Sobolev-type inequalities for a linear-plus-quartic potential in four dimensions

(a) A particle in four dimensions has H = −∇² + V with V = 2r⁴ + r/2 (ħ²/2m = 1). E₀ is its lowest energy. Bound E₀ from below by integrals over the classically allowed region.
(b) E₀ is its lowest energy with angular momentum ℓ = 1. The rest is as in (a).
(c) E₀ is its lowest energy with angular momentum ℓ = 3. The rest is as in (a).

Bounds are rounded outwards (lower ones down, upper ones up), and integrals are rounded up. Gaps and percentages come from the rounded numbers as printed.

(a) The ground state has no node, so work among radial states. Here ∇²ψ = ψ″ + 3ψ′/r, with weight r³.

On the line, a well −v binds with energy at most κ², where κ^(2p − 1) = Cₚ∫vᵖ, C₁ = 1/2, C₂ = 3/16 and C₃ = 5/36 (Keller's sharp form of Sobolev's inequality). In the variable ln r, H ≥ μ says that the well r²(μ − V) binds with κ ≤ 1. V increases, so for μ = V(R) it is enough that Cₚ∫r^(2p − 1)(μ − V)ᵖ dr over (0, R) is at most 1.

With r = Rs, μ − V = a(1 − s⁴) + b(1 − s), where a = 2R⁴ and b = R/2. Let Iₚ = ∫r^(2p − 1)(μ − V)ᵖ over (0, R).

I₁ = R²(a/3 + b/6) = 2R⁶/3 + R³/12. At R = 1.18, with each term rounded up, that is at most 1.8 + 0.137 = 1.937, within the allowed 2, so E₀ ≥ 2·1.18⁴ + (1/2)·1.18 > 4.46.

I₂ = R⁴(a²/12 + 13ab/180 + b²/60) = R¹²/3 + 13R⁹/180 + R⁶/240. At R = 1.24, with each term rounded up, that is at most 4.405 + 0.501 + 0.016 = 4.922, within the allowed 16/3, so E₀ ≥ 2·1.24⁴ + (1/2)·1.24 > 5.34.

I₃ = R⁶(8a³/315 + 12a²b/385 + 41ab²/3080 + b³/504) = 64R¹⁸/315 + 24R¹⁵/385 + 41R¹²/6160 + R⁹/4032. At R = 1.2, with each term rounded up, that is at most 5.41 + 0.961 + 0.06 + 0.002 = 6.433, within the allowed 36/5, so E₀ ≥ 2·1.2⁴ + (1/2)·1.2 = 2967/625 > 4.74.

Upper bound. The mean energy of any trial state is at least E₀. The state ψ = e^(−a²r²/2) has ⟨rⁿ⁺²⟩/⟨rⁿ⟩ = (n + 4)/(2a²) and ⟨r⟩ = 3√π/(4a), and kinetic energy 2a². So ⟨H⟩ = 2a² + 12/a⁴ + 3√π/(8a), which has a minimum near a = 1.53, and a = 3/2 gives E₀ ≤ 9/2 + 64/27 + √π/4 = 371/54 + √π/4 < 7.32.

So 5.34 ≤ E₀ ≤ 7.32, a gap of 27% of the zero-point energy. Numerically (uncertified) E₀ ≈ 7.242. On the same scale the lower bounds 4.46, 5.34 and 4.74 miss it by 38%, 26% and 35%, and the upper by 1.1%.

(b) Writing ψ = rYf(r), with Y a spherical harmonic, makes f a radial function in 6 dimensions, with ∇²f = f″ + 5f′/r and weight r⁵.

In the variable ln r, H ≥ μ says that the well r²(μ − V) binds with κ ≤ 2. V increases, so for μ = V(R) it is enough that Cₚ∫r^(2p − 1)(μ − V)ᵖ dr over (0, R) is at most 2^(2p − 1).

With r = Rs, μ − V = a(1 − s⁴) + b(1 − s), where a = 2R⁴ and b = R/2.

I₁ = R²(a/3 + b/6) = 2R⁶/3 + R³/12. At R = 1.33, with each term rounded up, that is at most 3.69 + 0.197 = 3.887, within the allowed 4, so E₀ ≥ 2·1.33⁴ + (1/2)·1.33 > 6.923.

I₂ = R⁴(a²/12 + 13ab/180 + b²/60) = R¹²/3 + 13R⁹/180 + R⁶/240. At R = 1.49, with each term rounded up, that is at most 39.92 + 2.62 + 0.05 = 42.59, within the allowed 128/3, so E₀ ≥ 2·1.49⁴ + (1/2)·1.49 > 10.602.

I₃ = R⁶(8a³/315 + 12a²b/385 + 41ab²/3080 + b³/504) = 64R¹⁸/315 + 24R¹⁵/385 + 41R¹²/6160 + R⁹/4032. At R = 1.47, with each term rounded up, that is at most 208.8 + 20.2 + 0.7 + 0.1 = 229.8, within the allowed 1152/5, so E₀ ≥ 2·1.47⁴ + (1/2)·1.47 > 10.073.

Upper bound. The state f = e^(−a²r²/2) has ⟨rⁿ⁺²⟩/⟨rⁿ⟩ = (n + 6)/(2a²) and ⟨r⟩ = 15√π/(16a), and kinetic energy 3a². So ⟨H⟩ = 3a² + 24/a⁴ + 15√π/(32a), which has a minimum near a = 1.60, and a = 8/5 gives E₀ ≤ 192/25 + 1875/512 + 75√π/256 < 11.862.

So 10.602 ≤ E₀ ≤ 11.862, a gap of 11% of the height above the bottom of the well. Numerically (uncertified) E₀ ≈ 11.7781. On the same scale the lower bounds 6.923, 10.602 and 10.073 miss it by 41%, 10% and 14%, and the upper by 0.71%.

(c) Writing ψ = r³Yf(r), with Y a spherical harmonic, makes f a radial function in 10 dimensions, with ∇²f = f″ + 9f′/r and weight r⁹.

In the variable ln r, H ≥ μ says that the well r²(μ − V) binds with κ ≤ 4. V increases, so for μ = V(R) it is enough that Cₚ∫r^(2p − 1)(μ − V)ᵖ dr over (0, R) is at most 4^(2p − 1).

With r = Rs, μ − V = a(1 − s⁴) + b(1 − s), where a = 2R⁴ and b = R/2.

I₁ = R²(a/3 + b/6) = 2R⁶/3 + R³/12. At R = 1.5, with each term rounded up, that is at most 7.594 + 0.282 = 7.876, within the allowed 8, so E₀ ≥ 2·1.5⁴ + (1/2)·1.5 = 87/8 > 10.87.

I₂ = R⁴(a²/12 + 13ab/180 + b²/60) = R¹²/3 + 13R⁹/180 + R⁶/240. At R = 1.775, with each term rounded up, that is at most 326.1 + 12.7 + 0.2 = 339, within the allowed 1024/3, so E₀ ≥ 2·1.775⁴ + (1/2)·1.775 > 20.74.

I₃ = R⁶(8a³/315 + 12a²b/385 + 41ab²/3080 + b³/504) = 64R¹⁸/315 + 24R¹⁵/385 + 41R¹²/6160 + R⁹/4032. At R = 1.785, with each term rounded up, that is at most 6877 + 371 + 7 + 1 = 7256, within the allowed 36864/5, so E₀ ≥ 2·1.785⁴ + (1/2)·1.785 > 21.19.

Upper bound. The state f = e^(−a²r²/2) has ⟨rⁿ⁺²⟩/⟨rⁿ⟩ = (n + 10)/(2a²) and ⟨r⟩ = 315√π/(256a), and kinetic energy 5a². So ⟨H⟩ = 5a² + 60/a⁴ + 315√π/(512a), which has a minimum near a = 1.70, and a = 5/3 gives E₀ ≤ 125/9 + 972/125 + 189√π/512 < 22.32.

So 21.19 ≤ E₀ ≤ 22.32, a gap of 5.1% of the height above the bottom of the well. Numerically (uncertified) E₀ ≈ 22.164. On the same scale the lower bounds 10.87, 20.74 and 21.19 miss it by 51%, 6.4% and 4.4%, and the upper by 0.70%.